Shooting with a truncated series for a Coulomb-plus-linear potential in three dimensions

(a) A particle in three dimensions has H = −∇² + V with V = r/10 − 16/r (ħ²/2m = 1). E₀ is its lowest energy with angular momentum ℓ = 1. Enclose E₀ with a few terms of a Taylor series.
(b) As in (a), with V = r/5 − 16/r.

(a) Writing ψ = rYf(r), with Y a spherical harmonic, makes f a radial function in 5 dimensions, with ∇²f = f″ + 4f′/r and weight r⁴.

Solve (H − E)Pφ = 0 by a series P = Σcₙrⁿ with c₀ = 1, and cut it off, leaving (H − E)Pφ = Rφ. If P > 0 and R ≥ 0, Barta's inequality gives E₀ ≥ E. If R ≤ 0 up to a first zero of P, then Pφ cut off there is a trial state, and E₀ ≤ E.

With E = −16 and φ = e^(−4r), n(n + 3)cₙ = (8n − 8)cₙ₋₁ + (1/10)cₙ₋₃. So c₁ = 0/4 = 0 and c₂ = 0/10 = 0. Stopping there,
  P = 1 > 0
  R = r/10 ≥ 0
so E₀ ≥ −16.

With E = −159/10 and φ = e^(−4r), n(n + 3)cₙ = (8n − 8)cₙ₋₁ − (1/10)cₙ₋₂ + (1/10)cₙ₋₃. So c₁ = 0/4 = 0 and c₂ = (−1/10)/10 = −1/100. Stopping there,
  P(13) = 1 − 169/100 < 0
  −R = r³/1000 − r²/1000 + 3r/50 = (1/1000)r(r − 1/2)² + 239r/4000 ≥ 0 up to r = 13
so E₀ ≤ −159/10 = −15.9.

So −16.000 ≤ E₀ ≤ −15.900, a gap of 0.62% of the kinetic energy (16.1). Numerically (uncertified) E₀ ≈ −15.9376. On the same scale the lower bound misses it by 0.39%, and the upper by 0.23%.

(b) With E = −159/10 and φ = e^(−4r), n(n + 3)cₙ = (8n − 8)cₙ₋₁ − (1/10)cₙ₋₂ + (1/5)cₙ₋₃. So c₁ = 0/4 = 0, c₂ = (−1/10)/10 = −1/100 and c₃ = (−4/25 + 1/5)/18 = 1/450. Stopping there,
  P = r³/450 − r²/100 + 1 = (1/450)r(r − 9)² + (3/100)(r − 3)² + 73/100 > 0
  R = r⁴/2250 − r³/450 + 163r²/3000 = (1/2250)r²(r − 5/2)² + 58r²/1125 ≥ 0
so E₀ ≥ −159/10 = −15.9.

With E = −79/5 and φ = e^(−4r), n(n + 3)cₙ = (8n − 8)cₙ₋₁ − (1/5)cₙ₋₂ + (1/5)cₙ₋₃. So c₁ = 0/4 = 0 and c₂ = (−1/5)/10 = −1/50. Stopping there,
  P(9) = 1 − 81/50 < 0
  −R = r³/250 − r²/250 + 3r/25 = (1/250)r(r − 1/2)² + 119r/1000 ≥ 0 up to r = 9
so E₀ ≤ −79/5 = −15.8.

So −15.900 ≤ E₀ ≤ −15.800, a gap of 0.62% of the kinetic energy (16.1). Numerically (uncertified) E₀ ≈ −15.8753. On the same scale the lower bound misses it by 0.15%, and the upper by 0.47%.